Rydberg blockade on a 17-site patch of the honeycomb lattice, at detuning Δ = 0

17 atoms sit on a triangular grid of spacing 1 (dots are empty):
 .   .   1   2   .
   3   4   .   5   6
 7   .   8   9   .
  10  11   .  12  13
 .   .  14  15   .
   .   .   .  16   .
 .   .   .  17   .
A radius of 1.3 blockades 19 pairs: 1–2, 1–4, 2–5, 3–4, 3–7, 4–8, 5–6, 5–9, 7–10, 8–9, 8–11, 9–12, 10–11, 11–14, 12–13, 12–15, 14–15, 15–16, 16–17. No such pair may be doubly excited. In units of half the Rabi frequency, H = −Σ σˣᵢ − Δk on the allowed configurations, where k counts excited atoms and Δ = 0. Bound the lowest energy E₀.

Bounds, including those on Hψ/ψ, ⟨k⟩ and the cliques' levels, are rounded outwards (lower ones down, upper ones up). Widths come from the printed bounds.

Keeping the blockade only inside the cliques {1,2}, {3,4}, {5,6}, {7}, {8,9}, {10,11}, {12,13}, {14,15}, {16,17} enlarges the space, which can only lower the energy. Each clique is then a superatom whose drive grows as √size, with lowest level −√2 > −1.415 and −√1 = −1, so E₀ ≥ −8×1.415 − 1 = −12.32.

Off-diagonal elements are ≤ 0, so E₀ ≥ min Hψ/ψ for any ψ > 0 (Barta). The N(k) configurations with k excitations leave at most F(k) atoms free to be excited. Take ψ = 0.73ᵏ. Then Hψ/ψ (last column) is lowest for an excited set that leaves the most free:
k | N | such a set | its free atoms | F | −k/0.73 − 0.73F ≥
0 | 1 | {} | {1…17} | 17 | −12.41
1 | 17 | {6} | {1,2,3,4,7…17} | 15 | −12.32
2 | 117 | {2,6} | {3,4,7…17} | 13 | −12.23
3 | 423 | {2,6,13} | {3,4,7…11,14,15,16,17} | 11 | −12.14
4 | 872 | {2,6,9,13} | {3,4,7,10,11,14,15,16,17} | 9 | −12.05
5 | 1042 | {2,4,6,9,13} | {7,10,11,14,15,16,17} | 7 | −11.96
6 | 703 | {2,4,6,7,9,13} | {11,14,15,16,17} | 5 | −11.87
7 | 249 | {2,4,6,7,9,11,13} | {15,16,17} | 3 | −11.78
8 | 39 | {2,4,6,7,9,11,13,15} | {17} | 1 | −11.69
9 | 1 | {2,4,6,7,9,11,13,15,17} | {} | 0 | −12.33
So this ψ gives E₀ ≥ −12.41. From above, ψ = 0.65ᵏ weights the rows by N×0.4225ᵏ ≈ 1, 7.18, 20.9, 31.9, 27.8, 14.0, 4.00, 0.598, 0.0396, 0.000429. The unrounded weights give ⟨k⟩ ≥ 3.299, so E₀ ≤ −(2/0.65)⟨k⟩ ≤ −10.15.

Now let ψ be any function of k. Barta gives E₀ ≥ −12.03 if every ratio r(k) = ψ(k+1)/ψ(k) has F(k)r(k) ≤ 12.03 − k/r(k−1). Rounding each down:
  r(0) = 12.03/17 → 0.707
  r(1) = (12.03 − 1/0.707)/15 → 0.707
  r(2) = (12.03 − 2/0.707)/13 → 0.707
  r(3) = (12.03 − 3/0.707)/11 → 0.707
  r(4) = (12.03 − 4/0.707)/9 → 0.708
  r(5) = (12.03 − 5/0.708)/7 → 0.709
  r(6) = (12.03 − 6/0.709)/5 → 0.713
  r(7) = (12.03 − 7/0.713)/3 → 0.737
  r(8) = (12.03 − 8/0.737)/1 → 1.175
and finally 12.03 − 9/1.175 ≈ 4.4 ≥ 0. This is a tridiagonal eigenproblem with squared off-diagonals (k+1)F(k) = 17, 30, 39, 44, 45, 42, 35, 24, 9. Rayleigh's upper bound replaces F(k) by its mean (k+1)N(k+1)/N(k), giving 17, 2²×117/17 ≈ 27.5, 3²×423/117 ≈ 32.5, 4²×872/423 ≈ 33.0, 5²×1042/872 ≈ 29.9, 6²×703/1042 ≈ 24.3, 7²×249/703 ≈ 17.4, 8²×39/249 ≈ 10.0, 9²×1/39 ≈ 2.08.

Barta's and Rayleigh's bounds, each optimized separately, with parameters counted after symmetry and widths relative to the 10.3715 that driving provably gains:
  ψ(k), from the two tridiagonal eigenvalues (9 parameters): [−12.0213, −10.1657], 18%
  a factor per excited atom (17 parameters): [−12.0416, −10.3231], 17%
  × a function of k (25 parameters, 0.1 s): [−11.4909, −10.3274], 11%
  × a factor per free atom (39 parameters, 0.7 s): [−10.6246, −10.3667], 2.5%
  × pair factors at distance 2 in the blockade graph (60 parameters, 4 s): [−10.5492, −10.3676], 1.8%
  eigenvector (all 3464 configurations): [−10.3716, −10.3715]

Elsewhere ψ(k) gives [−3.83, −3.63] at Δ = −4, [−23.31, −20.35] at Δ = 2 and [−180.46, −180.10] at Δ = 20. For large Δ the ends approach −9Δ − 9/Δ and −9Δ − 2.08/Δ.